Density-matrix bounds for chlorosilylene (HSiCl) as the Si–H bond stretches, (10e, 8o)

The model geometry is Cs, with these bond lengths in Å: Si–Cl 2.09; Si–H 1.54. Angle: H–Si–Cl 95°. From there Si–H is set to r = 1.3, 1.54, 1.8, 2.2, 2.6, 3.1 and 3.9 Å, the pieces moving rigidly. At each point H is the Coulomb Hamiltonian of 10 electrons in the 8 natural orbitals of a ¹A′ CASSCF/cc-pVDZ solution, with 11 inner orbitals (9 a′, 2 a″) kept full. This finite model is defined by its integrals in double precision, and its lower bounds say nothing about the continuum.

Orbitals at 1.54 Å (Cs labels; main atomic weights):
1 (a′): Cl 3p
2 (a″): Cl 3pπ
3 (a′): σ(Si–Cl); Cl 3p 61%, Si 3s 19%
4 (a′): σ(Si–H); H 1s 46%, Si 3p 28%
5 (a′): on Si; Si 3s 55%, Si 3p 39%
6 (a″): Si 3pπ
7 (a′): σ*(Si–H); Si 3p 42%, H 1s 42%
8 (a′): σ*(Si–Cl); Si 3p 52%, Cl 3p 19%, non-valence 19%

E(r) is H's lowest singlet eigenvalue, in millihartree (mEh) from −749.010 hartree. The correlation energy will mean its depth below the restricted Hartree–Fock solution of H that is reached from Φ, the closed-shell determinant of these orbitals with most weight in that state. How do the lower bounds hold up along this path, and do MP2 or coupled cluster fall below them?

Energy bounds are rounded outwards (lower ones down, upper ones up), and MP2, CCSD and CCSD(T) energies towards E. The bounds' gaps, and the percentages that follow, come from the printed numbers.

⟨H⟩ is linear in the one- and two-electron density matrices (the moments), so its minimum under conditions that every state obeys is a lower bound, here certified in interval arithmetic. The minimizing moments are called the optimum. With annihilators a, occupations n = a†a and their total N, ⟨B†B⟩ ≥ 0 for any linear combination B of monomials aa (D), a†a† (Q) or a†a (G). For aaa (T1) or a†aa (T2), the three-electron terms cancel in ⟨B†B + BB†⟩ ≥ 0. The moments are spin-invariant, and obey the sum rules ⟨X(N − 10)⟩ = ⟨XS_z⟩ = 0 for X = 1 or a†a.

Full CI gives the trial state Ψ (¹A′), which is numerically exact, so the gaps below are the lower bounds' own slack.
r | natural occupations | weight of Φ | correlation energy | E ≤
1.3 Å | 2.00 1.99 1.99 1.98 1.91 0.09 0.02 0.01 | 0.94 | 46.2 | −26.430
1.54 Å | 2.00 1.99 1.99 1.98 1.92 0.08 0.02 0.02 | 0.94 | 49.6 | −49.826
1.8 Å | 2.00 1.99 1.98 1.96 1.92 0.08 0.05 0.02 | 0.93 | 55.1 | −39.045
2.2 Å | 2.00 1.99 1.98 1.94 1.88 0.11 0.07 0.02 | 0.90 | 67.1 | −5.744
2.6 Å | 2.00 1.99 1.98 1.94 1.78 0.22 0.07 0.02 | 0.85 | 84.0 | 23.303
3.1 Å | 2.00 1.99 1.98 1.94 1.56 0.44 0.06 0.02 | 0.75 | 113 | 44.944
3.9 Å | 2.00 1.99 1.98 1.94 1.23 0.77 0.06 0.02 | 0.59 | 163 | 55.823

Lower bounds, with each gap as a share of the correlation energy:
r | DQ | DQG | DQG+T1 | DQG+T1+T2
1.3 Å | −94.5 (147%) | −31.78 (12%) | −28.75 (5.0%) | −26.506 (0.16%)
1.54 Å | −118.6 (139%) | −54.16 (8.7%) | −51.639 (3.7%) | −49.894 (0.14%)
1.8 Å | −120.0 (147%) | −43.31 (7.7%) | −40.903 (3.4%) | −39.126 (0.15%)
2.2 Å | −107.1 (151%) | −10.42 (7.0%) | −7.94 (3.3%) | −5.856 (0.17%)
2.6 Å | −97.8 (144%) | 18.10 (6.2%) | 20.79 (3.0%) | 23.162 (0.17%)
3.1 Å | −99.8 (128%) | 39.32 (5.0%) | 42.25 (2.4%) | 44.779 (0.15%)
3.9 Å | −102.6 (97%) | 50.02 (3.6%) | 53.30 (1.5%) | 55.637 (0.11%)
mean seconds | 0.1 | 0.2 | 0.6 | 4.4

Next is the DQG optimum, uncertified. An eigenvalue is the least value of a condition's mean square over B with coefficients of norm 1 (– if above −10⁻⁵).
r | DQG gap | largest difference from Ψ's occupations | T1 eigenvalue | T2 eigenvalue | gap closed by T1
1.3 Å | 5.35 | 0.014 | −0.0055 | −0.0074 | 57%
1.54 Å | 4.334 | 0.012 | −0.0057 | −0.0068 | 58%
1.8 Å | 4.265 | 0.013 | −0.0056 | −0.0074 | 56%
2.2 Å | 4.676 | 0.015 | −0.0055 | −0.0086 | 53%
2.6 Å | 5.203 | 0.016 | −0.0071 | −0.010 | 52%
3.1 Å | 5.624 | 0.016 | −0.010 | −0.015 | 52%
3.9 Å | 5.803 | 0.013 | −0.015 | −0.022 | 57%

At 1.54 Å, Ψ has the leading weights |22222000⟩ 0.938, |22220200⟩ 0.037, |22202020⟩ 0.0060 (digits are occupations of that point's natural orbitals, in order). The DQG optimum violates T2, for example on orbitals 3 [σ(Si–Cl)] and 5 [on Si]. Take B₁ = a†₃↓a₅↑a₃↑ and B₂ = a†₅↓a₅↑a₃↑ (braces are anticommutators).
rounded mean of | Ψ | DQG
{B₁†, B₁} = n₃↑(1−n₃↓)n₅↑ + (1−n₃↑)n₃↓(1−n₅↑) = n₃↓ − n₃↑n₃↓ + n₃↑n₅↑ − n₃↓n₅↑ | 0.0030 | 0.0021
{B₂†, B₂} = n₃↑n₅↑(1−n₅↓) + (1−n₃↑)(1−n₅↑)n₅↓ | 0.0017 | 0.0020
{B₁†, B₂} = −[n₃↑n₅↑ − (1−n₃↑)(1−n₅↑)]a†₅↓a₃↓ = (1 − n₃↑ − n₅↑)a†₅↓a₃↓ | −0.0018 | −0.0030
In the last column the cross term's size exceeds the Cauchy–Schwarz limit √(0.0021×0.0020) = 0.0020. For B = B₁ + B₂, ⟨B†B + BB†⟩ = 0.0021 + 0.0020 − 2×0.0030 = −0.0019, against 0.0011 in Ψ. Alone, this 2×2 block gives E ≥ −54.11, closing 1.2% of the gap.

That optimum also violates T1, for example on orbitals 3 [σ(Si–Cl)], 4 [σ(Si–H)], 5 [on Si] and 7 [σ*(Si–H)]. Take B₁ = a₇↓a₅↑a₃↑ and B₂ = a₇↓a₄↑a₃↑.
rounded mean of | Ψ | DQG
{B₁†, B₁} = n₃↑n₅↑n₇↓ + (1−n₃↑)(1−n₅↑)(1−n₇↓) = 1 − n₃↑ − n₅↑ − n₇↓ + n₃↑n₅↑ + n₃↑n₇↓ + n₅↑n₇↓ | 0.0086 | 0.0073
{B₂†, B₂} = n₃↑n₄↑n₇↓ + (1−n₃↑)(1−n₄↑)(1−n₇↓) | 0.0023 | 0.0010
{B₁†, B₂} = [n₃↑n₇↓ − (1−n₃↑)(1−n₇↓)]a†₅↑a₄↑ = −(1 − n₃↑ − n₇↓)a†₅↑a₄↑ | −0.0035 | −0.0039
In the last column the cross term's size exceeds the Cauchy–Schwarz limit √(0.0073×0.0010) = 0.0027. For B = B₁ + 2B₂, ⟨B†B + BB†⟩ = 0.0073 + 4×0.0010 − 4×0.0039 = −0.0043, against 0.0038 in Ψ. Alone, this 2×2 block gives E ≥ −54.12, closing 0.9% of the gap.

At 3.9 Å, where the DQG gap is largest in mEh, Ψ has the leading weights |22222000⟩ 0.591, |22220200⟩ 0.367, |22202020⟩ 0.014. The DQG optimum violates T2, for example on orbitals 4 [on Si], 5 [σ(Si–H)] and 6 [σ*(Si–H)]. Take B₁ = a†₆↓a₆↑a₅↑ and B₂ = a†₄↓a₆↑a₄↑.
rounded mean of | Ψ | DQG
{B₁†, B₁} = n₅↑n₆↑(1−n₆↓) + (1−n₅↑)(1−n₆↑)n₆↓ = n₆↓ + n₅↑n₆↑ − n₅↑n₆↓ − n₆↑n₆↓ | 0.002 | 0.002
{B₂†, B₂} = n₄↑(1−n₄↓)n₆↑ + (1−n₄↑)n₄↓(1−n₆↑) | 0.002 | 0.002
{B₁†, B₂} = [n₆↑ + (1−n₆↑)]a†₄↓a†₅↑a₆↓a₄↑ = a†₄↓a†₅↑a₆↓a₄↑ | 0.000 | 0.007
In the last column the cross term's size exceeds the Cauchy–Schwarz limit √(0.002×0.002) = 0.002. For B = B₁ − B₂, ⟨B†B + BB†⟩ = 0.002 + 0.002 − 2×0.007 = −0.010, against 0.004 in Ψ. Alone, this 2×2 block gives E ≥ 50.21, closing 3.3% of the gap.

That optimum also violates T1, for example on orbitals 4 [on Si], 5 [σ(Si–H)], 6 [σ*(Si–H)] and 7 [Si 3pπ]. Take B₁ = a₇↑a₅↑a₄↓ and B₂ = a₇↑a₆↓a₄↑.
rounded mean of | Ψ | DQG
{B₁†, B₁} = n₄↓n₅↑n₇↑ + (1−n₄↓)(1−n₅↑)(1−n₇↑) = 1 − n₄↓ − n₅↑ − n₇↑ + n₄↓n₅↑ + n₄↓n₇↑ + n₅↑n₇↑ | 0.003 | 0.002
{B₂†, B₂} = n₄↑n₆↓n₇↑ + (1−n₄↑)(1−n₆↓)(1−n₇↑) | 0.003 | 0.002
{B₁†, B₂} = [n₇↑ + (1−n₇↑)]a†₄↓a†₅↑a₆↓a₄↑ = a†₄↓a†₅↑a₆↓a₄↑ | 0.000 | 0.007
In the last column the cross term's size exceeds the Cauchy–Schwarz limit √(0.002×0.002) = 0.002. For B = B₁ − B₂, ⟨B†B + BB†⟩ = 0.002 + 0.002 − 2×0.007 = −0.010, against 0.006 in Ψ. Alone, this 2×2 block gives E ≥ 50.16, closing 2.4% of the gap.

MP2, CCSD (iterated from the CISD amplitudes) and CCSD(T) are floating-point values for the same H, on the restricted Hartree–Fock solution that Φ relaxes to. A value below a lower bound is marked with the first rung that shows it. Unmarked values lie above E.
r | HOMO–LUMO gap (hartree) | MP2 | CCSD | CCSD(T)
1.3 Å | 0.45 | −9.5 | −25.80 | −26.285
1.54 Å | 0.45 | −31.1 | −49.25 | −49.670
1.8 Å | 0.44 | −17.8 | −38.37 | −38.858
2.2 Å | 0.40 | 21.1 | −4.83 | −5.50
2.6 Å | 0.36 | 58.8 | 24.52 | 23.59
3.1 Å | 0.28 | 94.6 | 46.51 | 45.141
3.9 Å | 0.18 | 119.1 | 57.73 | 55.47 < DQG+T1+T2
CCSD(T) is below this H's exact energy at 3.9 Å, by at least 55.637 − 55.47 = 0.167 mEh (0.10% of the correlation energy).

One point's lower bound and another's upper bound enclose E(3.9 Å) − E(1.54 Å), which the trial energies put at 105.649.
conditions | at least | at most | width over that
DQG | 50.02 − (−49.826) = 99.846 | 55.823 − (−54.16) = 109.983 | 9.6%
DQG+T1 | 53.30 − (−49.826) = 103.126 | 55.823 − (−51.639) = 107.462 | 4.1%
DQG+T1+T2 | 55.637 − (−49.826) = 105.463 | 55.823 − (−49.894) = 105.717 | 0.24%
DQG proves that 1.54 Å is the lowest of these points in this orbital space, whereas DQ cannot rule out 1.3 Å, 1.8 Å, 2.2 Å, 2.6 Å, 3.1 Å or 3.9 Å.